Casimir bounds for spins 1/2 on a ring of 16 with second-neighbour bonds

All 16 sites have spin s = 1/2. H = Σ J Sᵢ·Sⱼ over 32 bonds:
J = 1 on 1–2, 1–16, 2–3, 3–4, 4–5, 5–6, 6–7, 7–8, 8–9, 9–10, 10–11, 11–12, 12–13, 13–14, 14–15, 15–16
J = −1 on 1–3, 1–15, 2–4, 2–16, 3–5, 4–6, 5–7, 6–8, 7–9, 8–10, 9–11, 10–12, 11–13, 12–14, 13–15, 14–16
Bound E₀, the lowest of its 65,536 energies, by splitting H into solvable pieces.

Bounds are rounded outwards (lower ones down, upper ones up). Gaps, the slack and its shares come from the printed numbers.

If H is a sum of pieces, E₀ is at least the sum of their lowest eigenvalues. S(A) sums the spins on the sites A, so S(A)² = Σ s(s+1) + 2Σ Sᵢ·Sⱼ. Two such spins of sizes a and b, coupled to c (written a ⊗ b → c), have S(A)·S(B) = [c(c+1) − a(a+1) − b(b+1)]/2. Images are under the 32 symmetries generated by (2 16)(3 15)(4 14)(5 13)(6 12)(7 11)(8 10) and (1 2 3 4 5 6 7 8 9 10 11 12 13 14 15 16).

Minimizing each bond, E₀ ≥ −16×(1/2)×(1/2 + 1) − 16×(1/2)×(1/2) = −16. That would need S₁·S(2,16) = −2×0.75 = −1.5, below its minimum −1.

A star is a site with some of its neighbours. A linear program shares the couplings among stars:
  0.5 S₁·S(2,16) ≥ −0.5×(1/2)×(1 + 1) = −0.5 [16 images]
  −S₁·S₃ ≥ −(1/2)×(1/2) = −0.25 [16 images]
Pairs in several pieces get their full J: 2×0.5 = 1 on 1–2 (and pairs equivalent by symmetry). So E₀ ≥ −16×0.5 − 16×0.25 = −12. Triangles such as S(1,2,3)² gain nothing. Bicliques such as S(1,2)·S(3,16) gain nothing.

Any state's mean energy bounds E₀ from above. A collinear state with 2, 4, 6, 8, 10, 12, 14, 16 down satisfies every bond and gives −32×0.25 = −8. In a coupled state Sᵢ acts as gᵢS(A) (projection theorem), with g = 1 at first. Joining A to B adds the energy K times the product S(A)·S(B), where K = Σ J gᵢgⱼ over the bonds between them:
  Align S(1,3,5,7,9,11,13,15) to 4: g = 1/8, inner bonds −8×1×0.25 = −2.
  Align S(2,4,6,8,10,12,14,16) to 4: g = 1/8, inner bonds −8×1×0.25 = −2.
  S(1,3,5,7,9,11,13,15) with S(2,4,6,8,10,12,14,16), 4 ⊗ 4 → 0: product (0 − 20 − 20)/2 = −20, K = 16×1×(1/8)×(1/8) = 0.25, energy −5.
So E₀ ≤ −2×2 − 5 = −9, with S = 0.

method | certified E₀ | relative gap to −10.452
32 bonds | ≥ −16.000 | 53%
+ 176 stars | ≥ −12.000 | 15%
+ 16 triangles | ≥ −12.000 | 15%
+ 16 bicliques | ≥ −12.000 | 15%
+ mixtures of S(A)², S(B)², S(A)·S(B) on pairs, ≤ 6 connected sites, stars or bicliques (<0.1 s) | ≥ −12.000 | 15%
SDP, ⟨O†O⟩ ≥ 0 for O linear in the spins (8 moments, <0.1 s) | ≥ −24.001 | 130%
SDP, O quadratic (220 moments, 0.3 s) | ≥ −10.528 | 0.73%
collinear | ≤ −8.000 | 23%
coupled | ≤ −9.000 | 14%
matrix-product state (68 multiplets kept, S = 0, 0.8 s) | ≤ −10.452 | 0

Uncertified ⟨Sᵢ·Sⱼ⟩, averaged over images, in the matrix-product state (coupled state in brackets): −0.433 (−0.313) on 1–2, 0.221 (0.250) on 1–3. The last split's slack, −10.452 + 12 = 1.548, divides among its pieces by how far their means in that state (from unrounded correlations) exceed their minima:
piece | mean | minimum | share with images
0.5 S₁·S(2,16) | −0.4326 | −0.5 | 70%
−S₁·S₃ | −0.2207 | −0.25 | 30%